Bounds on the spin states of a dimer of e_g ions with two electrons

The cluster has four orbitals and two electrons, with model parameters in eV:
- ions A and B: orbitals z² and x²−y² at ε = 0, with z² raised by 0.3; U = 3, J = 0.7
Each atom has Σ εᵢnᵢ + U Σ nᵢ↑nᵢ↓, plus Kanamori's (U − 5J/2)nᵢnⱼ − 2J Sᵢ·Sⱼ + J(c†ᵢ↑c†ᵢ↓cⱼ↓cⱼ↑ + h.c.) for each pair of its orbitals. The hopping −t Σσ (c†ᵢσ cⱼσ + h.c.) has t = 1 for A(z²)–B(z²); t = 0.25 for A(x²−y²)–B(x²−y²).

E(S) is this finite model's lowest energy with total spin S. Which spin is lowest, and how much of the Hilbert space does a proof need?

Bounds are rounded outwards (lower ones down, upper ones up, after a tiny safety margin that can shift even round values). Unless stated otherwise, differences and percentages come from the printed numbers, and those marked ≤ are rounded up.

Write n(s) for an atom with n electrons and spin s. The atomic multiplets used below are
- A and B: 0(0) at 0; 1(1/2) at 0 and 0.3; 2(1) at 1.2; 2(0) at 2.538 and 4.062

Sort the states of spin S into classes by the multiplet on each atom, merging classes that differ by a symmetry of the bond pattern. If a state's parts have lengths xₖ, then ⟨H⟩ ≥ Σ fₖxₖ² − 2Σ τₖₗxₖxₗ, where fₖ is class k's atomic energy and τₖₗ, for l < k, is the norm of the hopping between two classes. So this comparison matrix's lowest eigenvalue bounds E(S) from below. H also conserves the parity of the electron count in each of {A(z²), B(z²)} and {A(x²−y²), B(x²−y²)}, so each parity sector can have its own matrix, and E(S) is at least the least of their bounds. Numerically a lowest state lies in (even, even) for S = 0 and (odd, odd) for S = 1. There the matrix has four classes for S = 0 and two classes for S = 1.

class | A B | f | τ to earlier rows, S = 0 | τ to earlier rows, S = 1 | x² at the bound, S = 1 | true weight
1 | 1(1/2) 1(1/2) | 0 | – | no such state | – | –
2 | 1(1/2) 1(1/2) | 0.3 | no such state | – | 0.669 | 0.669
3 | 1(1/2) 1(1/2) | 0.6 | – | no such state | – | –
4 | 2(1) 0(0) | 1.2 | no such state | 1.25 to 2 | 0.331 | 0.331
5 | 2(0) 0(0) | 2.538 | 0.417 to 1, 1.10 to 3 | no such state | – | –
6 | 2(0) 0(0) | 4.062 | 0.275 to 1, 1.67 to 3 | no such state | – | –

With their entries unrounded, the matrices' lowest eigenvalues are at least −0.5355 and −0.5786. Next, keep all states below a cut in f. Alone they give an upper bound. Keeping their coupling to the rest, whose own block is replaced by floors from its comparison matrix, gives a lower bound. For S = 1 the cuts keep 4 and 6 of 6 states. The last row is a verified diagonalization, and the others took 0.04 s in all.

method | E(0) | E(1)
classes by charge alone | ≥ −1.100 | ≥ −0.787
classes by multiplet | ≥ −0.536 | ≥ −0.579
classes by multiplet and parity | ≥ −0.536 | ≥ −0.579
cut at 1 eV | [−0.436, 0.001] | [−0.579, 0.001]
cut at 3 eV | [−0.436, −0.248] | [−0.579, −0.578]
all states | [−0.4353, −0.4352] | [−0.5786, −0.5785]

For S = 1 the multiplet bound in the sector shown is tight to 10⁻⁶ eV before rounding. The ground state is a triplet, and the singlet is 143.2 to 143.4 meV higher. Given its upper bound, the rows down to classes by multiplet already exclude the other spin shown.

With every hopping scaled, the bound by multiplet and parity and a numerical eigenvector give these brackets.

factor | E(0) | E(1) | width/|E(1)|
0.25 | [−0.00608, −0.00547] | [−0.00001, 0.00001] | –
0.5 | [−0.037, −0.022] | [−0.02015, −0.02014] | ≤0.05%
1.5 | [−1.402, −1.289] | [−1.17825, −1.17824] | ≤0.01%
2 | [−2.341, −2.205] | [−1.79018, −1.79017] | ≤0.01%